A vacancy with 9 nuclei, in a field

An electron spin 1/2 has H = 400 Sᶻ + Σ A S·I (model values, MHz) with 6 × ¹¹B (I = 3/2, A = 40) and 3 × ¹¹B (I = 3/2, A = −10). Bound the lowest energy E at M = Sᶻ + Σ Iᶻ = −8, 0 and 7.

Bounds are rounded outwards (lower ones down, upper ones up), and the pieces' minima and the coefficients in Hψ/ψ are rounded down. Gains and percentages come from the printed bounds.

A star of bonds has no sign problem, so by Perron–Frobenius each group's total spin K is maximal in the lowest state, K = (9, 9/2). Give each a piece A S·K + βSᶻ − μm, with m = Sᶻ + Kᶻ. These sum to H − μM if Σβ = 400 + μ, and then E ≥ μM + the sum of their minima. Their lower Breit–Rabi levels are −A/4 − μm − ½√(A²(K+½)² + 2Aβm + β²), or AK/2 ± β/2 − μm in the stretched states m = ±(K+½). With μ = 0, β = (400, 0) gives E ≥ −389.606 − 22.500 = −412.106 at every M.

Barta's bound is E ≥ min Hψ/ψ for any ψ > 0, with the off-diagonal elements made negative. View a group as 2K qubits with n up, and take ψ = Π zⁿ. To the diagonal energy, flip-flops add −Σ|A|z(2K − n)/2 with the electron up, and −Σ|A|n/(2z) with it down.

M = −8. The basis state Sᶻ = −1/2, Kᶻ = (−3, −9/2) gives E ≤ −(400 − 40×3 + 10×9/2)/2 = −162.5. With μ = −20 the minima are:
  A = 40, β = 436, at m = −9/2: −10 − 90 − ½√(380² − 156960 + 436²) ≥ −310.676
  A = −10, β = −56, at m = −5 (stretched): −22.5 + 28 − 100 ≥ −94.500
So E ≥ −310.676 − 94.500 + 160 = −245.176. With z = (0.875, 0.104), Hψ/ψ is at least:
  electron up, Σn = 5: −277.18 + 37.5n₁ − 4.48n₂, least at (0, 5): −299.58
  electron down, Σn = 6: −42.5 − 42.858n₁ − 43.077n₂, least at (0, 6): −300.962
So E ≥ −300.962 by Barta. Diagonalizing 13 states certifies [−244.746, −244.745], with ⟨Kᶻ⟩ ≈ (−3.24, −4.44).

M = 0. The basis state Sᶻ = −1/2, Kᶻ = (5, −9/2) gives E ≤ −(400 + 40×5 + 10×9/2)/2 = −322.5. With μ = −12.6 the minima are:
  A = 40, β = 432, at m = 9/2: −10 + 56.7 − ½√(380² + 155520 + 432²) ≥ −302.064
  A = −10, β = −44.6, at m = −5 (stretched): −22.5 + 22.3 − 63 ≥ −63.200
So E ≥ −302.064 − 63.200 = −365.264. With z = (1.9, 1), Hψ/ψ is at least:
  electron up, Σn = 13: −686.5 + 58n₁, least at (4, 9): −454.5
  electron down, Σn = 14: −42.5 − 30.527n₁, least at (14, 0): −469.878
So E ≥ −469.878 by Barta. Diagonalizing 20 states certifies [−365.219, −365.218], with ⟨Kᶻ⟩ ≈ (4.89, −4.46).

M = 7. The basis state Sᶻ = −1/2, Kᶻ = (9, −3/2) gives E ≤ −(400 + 40×9 + 10×3/2)/2 = −387.5. With μ = 4.3 the minima are:
  A = 40, β = 260.3, at m = 17/2: −10 − 36.55 − ½√(380² + 177004 + 260.3²) ≥ −358.464
  A = −10, β = 144, at m = −2: 2.5 + 8.6 − ½√(50² + 5760 + 144²) ≥ −74.042
So E ≥ −358.464 − 74.042 + 30.1 = −402.406. With z = (4.86, 24.4), Hψ/ψ is at least:
  electron up, Σn = 20: −2805.1 + 117.2n₁ + 117n₂, least at (11, 9): −462.9
  electron down, Σn = 21: −42.5 − 24.116n₁ + 4.795n₂, least at (18, 3): −462.203
So E ≥ −462.9 by Barta. Diagonalizing 15 states certifies [−398.033, −398.032], with ⟨Kᶻ⟩ ≈ (8.96, −1.47).

Each bound's distance from the upper end of E's enclosure, relative to that end's gain below the basis state. The last two bounds optimize a log ψ that is quadratic in the n's:
M | gain | pieces | Barta | quadratic, lower | quadratic, upper
−8 | 82.245 | 0.52% | 68% | −244.755 (0.012%) | −244.745 (<0.01%)
0 | 42.718 | 0.11% | 245% | −365.220 (<0.01%) | −365.218 (<0.01%)
7 | 10.532 | 42% | 616% | −404.00 (57%) | −398.021 (0.10%)